Sturmian bounds for H₇⁶⁺ as a centred trigonal prism

Nucleus 1 (charge 1) is at (0,0,0); nuclei 2–4 (charge 1) are at height z = 3.2, 2.4 from the z axis, at azimuths 0°, 120° and 240°; nuclei 5–7 (charge 1) are at height z = −3.2, 2.4 from the z axis, at azimuths 0°, 120° and 240°. They are held fixed. An electron in ℝ³, at distances r₁, …, r₇ from them, has H = −½Δ − 1/r₁ − … − 1/r₇ in atomic units. We enclose its ground energy E.

Bounds are rounded outwards (lower ones down, upper ones up), and the ratios Mv/v up for E's lower bound and down for its upper one. Gaps and percentages of −E come from the printed bounds.

The point group D₃h makes the sites within {2–7} equivalent. The table gives the distances Rᵢⱼ, the potential of the other charges Zⱼ, and ⟨H⟩ (rounded up) in each nucleus's own 1s orbital. Distances, overlaps and matrices are shown rounded, but used unrounded.
site | to 1 | to 2 | to 3 | to 4 | to 5 | to 6 | to 7 | Σ Zⱼ/Rᵢⱼ | 1s energy
1 | 0 | 4 | 4 | 4 | 4 | 4 | 4 | 1.50 | −1.99
2 | 4 | 0 | 4.16 | 4.16 | 6.4 | 7.63 | 7.63 | 1.15 | −1.64
Site 1 gives E ≤ −1.99, and merging all 7 units of charge gives E ≥ −24.5.

In the inner product of −½Δ + k²/2, k/rᵢ = Σₙ Pᵢₙ/n, where Pᵢₙ projects on the n² Sturmians of shell n about site i (hydrogen orbitals, all with exponent k). So H ≥ −k²/2 exactly when K = Σ ZᵢPᵢₙ/n is at most k (Birman–Schwinger). Past shell N, replacing 1/n by 1/(N+1) raises K and gives a lower bound on E, while replacing it by 0 gives an upper bound. As Σₙ Pᵢₙ = 1, either leaves a finite matrix.

For N = 1, K ≤ 3.5 + ½Σ ZᵢPᵢ₁, and that sum's nonzero eigenvalues are those of Mᵢⱼ = S(Rᵢⱼ)Zⱼ, with the overlap S(R) = (1+kR)e^(−kR). For a positive v, the top one lies between the least and greatest (Mv)ᵢ/vᵢ (Collatz–Wielandt). At k = 4.1, S(4) = 1.3×10⁻⁶ and the rest are under 0.0005. With v = 1 the greatest ratio is 1.001. So K ≤ 3.5 + 1.001/2 ≤ 4.1, and E ≥ −8.405.
For the upper bound, K ≥ Σ ZᵢPᵢ₁. At k = 1.16, S(4) = 0.054, S(4.16) = 0.047, S(6.4) = 0.0050 and S(7.63) = 0.0014. Here are M, with its columns summed over equivalent sites, and a v:
M | 1 | 2–7 | v | Mv/v
1 | 1 | 0.327 | 2 | 1.163
2 | 0.054 | 1.102 | 1 | 1.210
So K reaches 1.163 ≥ 1.16, and E ≤ −0.6728.

More shells, with k tuned, give these bounds in interval arithmetic. Only functions invariant under D₃h are needed, as the ground state is positive.
N | functions | tail 7/(N+1) | lower | upper | gap/(−E) | time
1 | 2 | 7/2 | −8.01 | −0.69 | 364% | 10 ms
2 | 6 | 7/3 | −4.51 | −0.90 | 179% | 10 ms
3 | 14 | 7/4 | −3.13 | −1.21 | 95% | 20 ms
4 | 27 | 7/5 | −2.46 | −1.47 | 49% | 10 ms
6 | 72 | 1 | −2.09 | −1.89 | 9.9% | 20 ms
8 | 151 | 7/9 | −2.037 | −1.985 | 2.6% | 40 ms
12 | 447 | 7/13 | −2.021 | −2.005 | 0.80% | 0.2 s
16 | 990 | 7/17 | −2.0168 | −2.0102 | 0.33% | 1.1 s
20 | 1854 | 1/3 | −2.0155 | −2.0119 | 0.18% | 5.8 s
From N = 12 to 20 the gap falls like N^−2.9. The upper bound passes site 1's −1.99 by N = 12. An uncertified Ritz calculation in 301 Gaussians gives −2.0140.

A cut only misprices the weight beyond it. Here, uncertified, are the N = 20 trial state's weights ⟨Pᵢₙ⟩ in percent, the Gaussians' ⟨1/rᵢ⟩ = −∂E/∂Zᵢ, and the same derivative of the N = 2 lower bound.
site | n=1 | 2 | 3 | 4 | 5 | 6 | 7 | n>7 | ⟨1/rᵢ⟩ | at N=2
1 | 56.9 | 28.3 | 8.9 | 3.5 | 1.3 | 0.4 | 0.2 | 0.5 | 0.936 | 1.75
2 | 0.9 | 2.2 | 7.2 | 18.6 | 28.5 | 23.0 | 9.8 | 9.8 | 0.258 | 1.21
So ⟨−½Δ⟩ ≈ −2.014 + 0.936 + 6×0.258 ≈ 0.47. Cutting only some sites from 12 shells to 2 drops the lower bound from −2.021 to −4.501 for {2–7} (123% of −E) and −2.040 for {1} (0.94%).

Multiplying every length by t, at N = 12, with the nuclear repulsion U ≥ 4.198/t:
t | E | gap/(−E) | E + U at least
0.25 | [−5.9827, −5.9791] | 0.060% | 10.8
0.5 | [−3.4994, −3.4939] | 0.16% | 4.89
0.75 | [−2.5288, −2.5200] | 0.35% | 3.06
1 | [−2.021, −2.005] | 0.80% | 2.17
1.25 | [−1.717, −1.690] | 1.6% | 1.64
1.5 | [−1.521, −1.479] | 2.8% | 1.27
2 | [−1.290, −1.207] | 6.9% | 0.809